Magnetization steps of spins 3/2 on a 13-site fragment of the triangular lattice

All 13 sites have spin s = 3/2. H = Σ J Sᵢ·Sⱼ over 22 bonds:
J = 1 on the path 1–2–…–5, the path 9–10–…–13, 1–3, 3–5, 4–6, 4–7, 5–7, 5–8, 6–7, 6–9, 7–8, 7–9, 7–10, 8–10, 9–11, 11–13
Bound the lowest energy E(S) of each total spin. With M the total Sᶻ, which M are provably the ground state's in H − hM?

Bounds on E(S) are rounded outwards (lower ones down, upper ones up), and the largest ε is rounded up. Gaps, steps and percentages come from the printed numbers.

The polarized state has E(39/2) = 22×2.25 = 49.5. A magnon Σ uᵢS⁻ᵢ lowers this by ε if εuᵢ = Σⱼ J sⱼ(uᵢ − uⱼ). Here Σⱼ J sⱼ is 3 on {1,2,12,13}, 6 on {3,4,5,9,10,11}, 4.5 on {6,8} and 9 on {7}, which leads to ε(ε − 9/2)²(ε − 15/2)(ε² − 12ε + 117/4)(ε³ − 12ε² + (135/4)ε − 27/2)(ε⁴ − (51/2)ε³ + (873/4)ε² − (5535/8)ε + 1053/2) = 0. The largest ε is the top root of ε⁴ − (51/2)ε³ + (873/4)ε² − (5535/8)ε + 1053/2, just under 10.848. With each spin split into 2s spins 1/2, magnons are bosons whose hard cores and SᶻSᶻ repulsion (J > 0) only raise the energy, so E(39/2 − k) ≥ 49.5 − 10.848k, and ε is the saturation field.

For S = 21/2, split H − 5M into solvable pieces, whose minima add up to a lower bound. S(A) sums the spins on the sites A, and a ⊗ b → c gives the sizes of two spins and of their sum. M′ is a piece's own M:
  0.5 S₄·S₆ − 1.25M′ is least at 3/2 ⊗ 3/2 → 2: 0.5×(−0.75) − 1.25×2 = −2.875; likewise S₅·S₈, S₆·S₉ and S₈·S₁₀
  0.5 S₇·S(4,5,9,10) is least at 3/2 ⊗ 6 → 9/2: 0.5×(−10.5) = −5.25
  0.5 S(1,2,3)² − 2.5M′ is least at spin 3/2: 0.5×3.75 − 2.5×(3/2) = −1.875; likewise S(11,12,13)²
  0.5 S(3,4,5)² − 2.5M′ is least at spin 3/2: 0.5×3.75 − 2.5×(3/2) = −1.875; likewise S(9,10,11)²
  0.25 S(4,6,7)² − 1.25M′ is least at spin 3/2: 0.25×3.75 − 1.25×(3/2) = −0.9375; likewise S(5,7,8)², S(6,7,9)² and S(7,8,10)²
Bonds in several pieces get their full J: 2×0.5 = 1 on 4–6, 4–7, 6–7 (and bonds equivalent by symmetry). The pieces' fields total 2.5 on 1, 2, 12, 13; 2×2.5 = 5 on 3, 11; 2.5 + 2×1.25 = 5 on 4, 5, 9, 10; 4×1.25 = 5 on 6, 7, 8. The field missing on single spins costs at most 4×2.5×(3/2) = 15. Subtract the squares' s(s+1) terms, 33.75. The sum is −4×2.875 − 5.25 − 2×1.875 − 2×1.875 − 4×0.9375 − 15 − 33.75 = −76.75, so at M = S, E(S) ≥ −76.75 + 5S.

A moment bound minimizes ⟨H⟩ requiring only ⟨O†O⟩ ≥ 0 for spin polynomials O of a given degree, and that S² acts as S(S+1) in the moments used. From degree 2 it also uses two facts about a sector's lowest state: ⟨[H, Sᵢ·Sⱼ×Sₖ]⟩ = 0, and ⟨[O, [H, O]]⟩ ≥ 0 for O = Σ c Sᵢ·Sⱼ. At S = 21/2 the sizes are 21 (<0.1 s) and 528 (1 s) moments. Certified bounds on E(S), with the pieces retuned for each S:
S | multiplets | magnons ≥ | pieces ≥ | degree 1 ≥ | degree 2 ≥ | trial ≤
37/2 | 12 | 38.652 | 37.285 | 14.633 | 38.619 | 38.653
35/2 | 78 | 27.804 | 26.626 | 6.416 | 28.771 | 28.860
33/2 | 364 | 16.956 | 16.757 | −1.199 | 19.929 | 20.130
31/2 | 1352 | 6.108 | 7.891 | −8.217 | 12.001 | 12.355
29/2 | 4212 | −4.740 | 0.122 | −14.619 | 4.738 | 5.091
27/2 | 11,362 | −15.588 | −7.037 | −20.337 | −1.927 | −1.513
25/2 | 27,092 | −26.436 | −13.033 | −25.040 | −8.013 | −7.658
23/2 | 57,915 | −37.284 | −18.800 | −29.040 | −13.516 | −13.123
21/2 | 112,112 | −48.132 | −24.250 | −32.407 | −18.377 | −18.217
19/2 | 197,912 | −58.980 | −28.240 | −35.148 | −22.077 | −21.600
17/2 | 320,112 | −69.828 | −31.679 | −37.273 | −25.086 | −24.626
15/2 | 475,696 | −80.676 | −35.044 | −39.014 | −27.489 | −26.978
13/2 | 649,936 | −91.524 | −37.885 | −40.477 | −29.442 | −28.796
11/2 | 815,112 | −102.372 | −39.841 | −41.659 | −31.080 | −30.272
9/2 | 933,712 | −113.220 | −41.341 | −42.559 | −32.426 | −31.755
7/2 | 966,602 | −124.068 | −42.450 | −43.172 | −33.481 | −32.888
5/2 | 884,520 | −134.916 | −42.750 | −43.493 | −34.242 | −33.314
3/2 | 679,172 | −145.764 | −42.750 | −43.510 | −34.697 | −33.857
1/2 | 369,512 | −156.612 | −42.750 | −43.189 | −34.811 | −34.338

Relative to the spectrum's width, about 49.5 + 34.338 = 83.838, the worst gaps to the trial energies are 146% for magnons (at S = 1/2), 11% for pieces (at S = 9/2), 29% for degree 1 (at S = 37/2) and 1.1% for degree 2 (at S = 5/2).

M = S is lowest wherever its trial energy − hS is below the lower bound − hS′ of every other spin S′. That proves these steps below saturation:
  M = 21/2 between h = −18.217 + 22.077 = 3.86 and −13.516 + 18.217 = 4.701
  M = 33/2 between h = 20.13 − 12.001 = 8.129 and 28.771 − 20.13 = 8.641
  M = 35/2 between h = 28.86 − 19.929 = 8.931 and 38.652 − 28.86 = 9.792
  M = 37/2 between h = 38.653 − 28.771 = 9.882 and 49.5 − 38.653 = 10.847
The widest of these, at 37/39 of the full M, spans 8.9% of the saturation field. The table leaves M = 1/2, 3/2, 5/2, 7/2, 9/2, 11/2, 13/2, 15/2, 17/2, 19/2, 23/2, 25/2, 27/2, 29/2 and 31/2 undecided.